Charge transfer with five strictly correlated electrons on 6 sites of a square lattice

A finite lattice model has five electrons, at most two per site. The sites are A (0,0), B (1,0), C (5,0), D (5,1), E (6,1), F (5,2):

  A B       C
            D E
            F

The gate-screened pair energy 120(1/r − 1/√(r² + 9)) is rounded to w = 82, 49, 27, 6, 6, 5, 3, 3, 3, 2 at squared distances r² = 1, 2, 4, 16, 17, 20, 25, 26, 29, 37. A pair on one site has w = 250. For 0 ≤ x ≤ 1 the mean occupations are ρ = A 0.7, B 0.5 + x, C 0.7, D 1.5 − x, E x, F 1.6 − x. A plan is a mixture of configurations (lists of occupied sites) with these means, and V(x) is the least mean repulsion of any plan.

The pair energies are
    A   B   C   D   E   F
A 250  82   3   3   2   3
B     250   6   6   3   5
C         250  82  49  27
D             250  82  82
E                 250  49
F                     250

Lower bounds. For a potential u on the sites, let c be the least of repulsion minus summed u over the 126 configurations. Averaging over a plan gives V(x) ≥ c + Σ u_i ρ_i(x), a line of slope u_B + u_E − u_D − u_F. Each u below is optimal at the stated x, and a configuration that attains c is in brackets.
1. At x = 0, u = (0, 10, 105, 383, 125, 328) has c = 522 − 1104 = −582 (ABDDF) and Σuρ = 1177.8 − 576x, so V ≥ 595.8 − 576x.
2. At x = 1, u = (28, 202, 1, 89, 19, 0) has c = 519 − 540 = −21 (ABBDE) and Σuρ = 254.8 + 132x, so V ≥ 233.8 + 132x.
3. Lines 1 and 2 cross at x ≈ 0.51, where u = (0, 174, 74, 194, 92, 273) has c = 299 − 715 = −416 (ABCDF) and Σuρ = 866.6 − 201x, so V ≥ 450.6 − 201x.
4. Lines 1 and 3 cross at x ≈ 0.39, where u = (0, 10, 74, 297, 92, 273) has c = 299 − 654 = −355 (ABCDF) and Σuρ = 939.1 − 468x, so V ≥ 584.1 − 468x.
5. Lines 2 and 3 cross at x ≈ 0.65, where u = (0, 174, 74, 162, 92, 73) has c = 318 − 502 = −184 (ABCDE) and Σuρ = 498.6 + 31x, so V ≥ 314.6 + 31x.
6. Lines 1 and 4 cross at x ≈ 0.11, where u = (0, 10, 105, 328, 92, 273) has c = 299 − 716 = −417 (ABCDF) and Σuρ = 1007.3 − 499x, so V ≥ 590.3 − 499x.
7. Lines 3 and 5 cross at x ≈ 0.59, where u = (0, 174, 74, 162, 92, 241) has c = 299 − 651 = −352 (ABCDF) and Σuρ = 767.4 − 137x, so V ≥ 415.4 − 137x.
8. Lines 1 and 6 cross at x ≈ 0.07, where u = (0, 10, 105, 361, 125, 306) has c = 522 − 1038 = −516 (ABDDF) and Σuρ = 1109.6 − 532x, so V ≥ 593.6 − 532x.

Upper bounds. At both ends, and wherever the highest line changes, a plan attains it:
x = 0: 0.3 BCDFF + 0.2 ABDDF + 0.2 ACDDF + 0.2 ACDFF + 0.1 ADDFF costs 0.3·572 + 0.2·522 + 0.2·617 + 0.2·562 + 0.1·840 = 595.8.
Lines 1 and 8, x = 2.2/44 = 0.05: 0.3 ACDFF + 0.25 ABDDF + 0.25 BCDFF + 0.15 ACDDF + 0.05 BDDEF costs 0.3·562 + 0.25·522 + 0.25·572 + 0.15·617 + 0.05·647 = 567.
Lines 8 and 6, x = 3.3/33 = 0.1: 0.3 ABDDF + 0.3 ACDFF + 0.2 BCDFF + 0.1 ACDDF + 0.1 BCDEF costs 0.3·522 + 0.3·562 + 0.2·572 + 0.1·617 + 0.1·391 = 540.4.
Lines 6 and 4, x = 6.2/31 = 0.2: 0.3 ABDDF + 0.3 ACDFF + 0.2 BCDEF + 0.1 ABCDF + 0.1 BCDFF costs 0.3·522 + 0.3·562 + 0.2·391 + 0.1·299 + 0.1·572 = 490.5.
Lines 4 and 3, x = 133.5/267 = 0.5: 0.4 ABCDF + 0.3 ABDEF + 0.2 BCDEF + 0.1 BCDFF costs 0.4·299 + 0.3·317 + 0.2·391 + 0.1·572 = 350.1.
Lines 3 and 7, x = 35.2/64 = 0.55: 0.45 ABCDF + 0.25 ABDEF + 0.2 BCDEF + 0.05 BBDEF + 0.05 BCEFF costs 0.45·299 + 0.25·317 + 0.2·391 + 0.05·491 + 0.05·470 = 340.05.
Lines 7 and 5, x = 100.8/168 = 0.6: 0.4 ABCDF + 0.3 ABDEF + 0.2 BCDEF + 0.1 BBCEF costs 0.4·299 + 0.3·317 + 0.2·391 + 0.1·403 = 333.2.
Lines 5 and 2, x = 80.8/101 = 0.8: 0.3 ABDEF + 0.3 BBCEF + 0.2 ABCDE + 0.2 ABCDF costs 0.3·317 + 0.3·403 + 0.2·318 + 0.2·299 = 339.4.
x = 1: 0.3 BBCEF + 0.2 ABBDE + 0.2 ABCDE + 0.2 ABCEF + 0.1 ABDEF costs 0.3·403 + 0.2·519 + 0.2·318 + 0.2·229 + 0.1·317 = 365.8.
Mixing neighbouring plans attains it in between, so V is exact throughout. Its greatest sag below its end-to-end chord is 130.7, and relative to that the largest gap was 36% with 2 lines, 23% with 3, 12% with 4, 2.2% with 5, 1.8% with 6 and 0.72% with 7.

At a kink two potentials are optimal, so their difference stops a combination of counts n from fluctuating:
x | slope | in every optimal plan
0.05 | −576 → −532 | n(DF) = 3
0.1 | −532 → −499 | n(ABC) = 2
0.2 | −499 → −468 | n(CD) = 2
0.5 | −468 → −201 | 164n(B) − 103n(D) = 61
0.55 | −201 → −137 | n(DF) = 2
0.6 | −137 → 31 | n(F) = 1
0.8 | 31 → 132 | n(AB) = 2
For any bias b between −468 and −201, V(x) − bx is least at x = 0.5.